Torsional levels of cumene

Let φ be the H–C–C–C dihedral angle of cumene (SMILES CC(C)c1ccccc1). In cm⁻¹, on 2π-periodic functions,

H = −F d²/dφ² + V, F = 0.45, V = 330 − 391 cos 2φ + 108 cos 4φ − 42 cos 6φ − 5 cos 8φ.

V was fitted to MP2/def2-TZVP energies along a relaxed scan (rms error under 0.5 cm⁻¹ before rounding), and F to the inverse reduced moment of inertia; the rounded numbers define H. Let E₀ < E₁ < … be the levels whose states are even in φ and have period π. Bound the ground level E₀ and the spacings above it, and find what they prove about the shape of cumene. All claims are about this model, not about experiment.

Bounds, including derived ones, the tabulated min U and any figure marked "at least" or "at most", are rounded outwards (lower ones down, upper ones up). Percentages come from the printed numbers.

Between 0° and 90°, V peaks at 90° (866.0). The well at 0° has V = 0.000 and V″ = 1668.00, so its harmonic quantum is √(2·0.45·1668.00) = 38.745 and its harmonic ground level 19.373.

For any S(φ), Barta's inequality with exp S gives E₀ ≥ min U, where U = V − 0.45(S″ + S′²). A cosine series S makes U a polynomial in cos 2φ, whose minimum is checked by Sturm's theorem.

S = 9.27 cos 2φ gives U ≈ 252.66 − 374.31 cos 2φ + 185.34 cos 4φ − 42.00 cos 6φ − 5.00 cos 8φ, with the minima 16.69 at 0° and 16.75 at 32°.

S = 6.6767 cos 2φ + 0.894 cos 4φ gives a U with the minima 18.4549 at 0° and 18.4550 at 11°.

S = 9.51316 cos 2φ − 0.24459 cos 4φ + 0.191777 cos 6φ gives a U with the minima 18.46905 at 5° and 18.46910 at 15°.

cosines in S | best min U found | distance to the upper bound 18.470233, relative to the zero-point energy 18.5 | time
1 | 16.6 | 10% | 90 ms
2 | 18.454 | 0.088% | 100 ms
3 | 18.4690 | 0.0067% | 200 ms
4 | 18.470177 | 0.00030% | 300 ms

Excited levels need another argument. Keep cos mφ for even m ≤ M. Within the omitted waves H ≥ 0.45m², and only the first 4 of them couple back, so a finite matrix bounds every level from below. That floor passes E₁ only from m ≈ √(84.79/0.45) = 13.7. The upper ends are Ritz values, and the results after this table use M = 42. Rows that would repeat the one above are left out.

M | E₀ | E₁ | time
6 | [−76, 30] | [33, 158] | 6 ms
12 | [−19, 20] | [21, 94] | 8 ms
18 | [18.427, 18.483] | [67, 86] | 7 ms
24 | [18.47013, 18.47032] | [84.778, 84.794] | 10 ms
30 | [18.470232, 18.470233] | [84.787907, 84.787949] | 10 ms
36 | [18.470232, 18.470233] | [84.787925, 84.787926] | 20 ms

In this table Barta's bound with 4 cosines is passed at M = 30. The lowest harmonic level, 19.373, is too high by at least 0.90.

With E₁ in [84.787925, 84.787926], the spacing E₁ − E₀ is 66.317 to 66.318. The same truncation works in the other sectors, where the bounds are subtracted before rounding. Among sin mφ with even m, the lowest level is 35.055 to 35.056 above E₀. Among cos mφ with odd m, the lowest level is at most 4×10⁻¹⁰ above E₀. Among sin mφ with odd m, the lowest level is 35.055 to 35.056 above E₀. E₀ is about 847.5 below the lowest peak, at 90°.

Gaps and ratios use the printed bounds unless stated. Intermediate decimals and uncertified values are each rounded from full precision.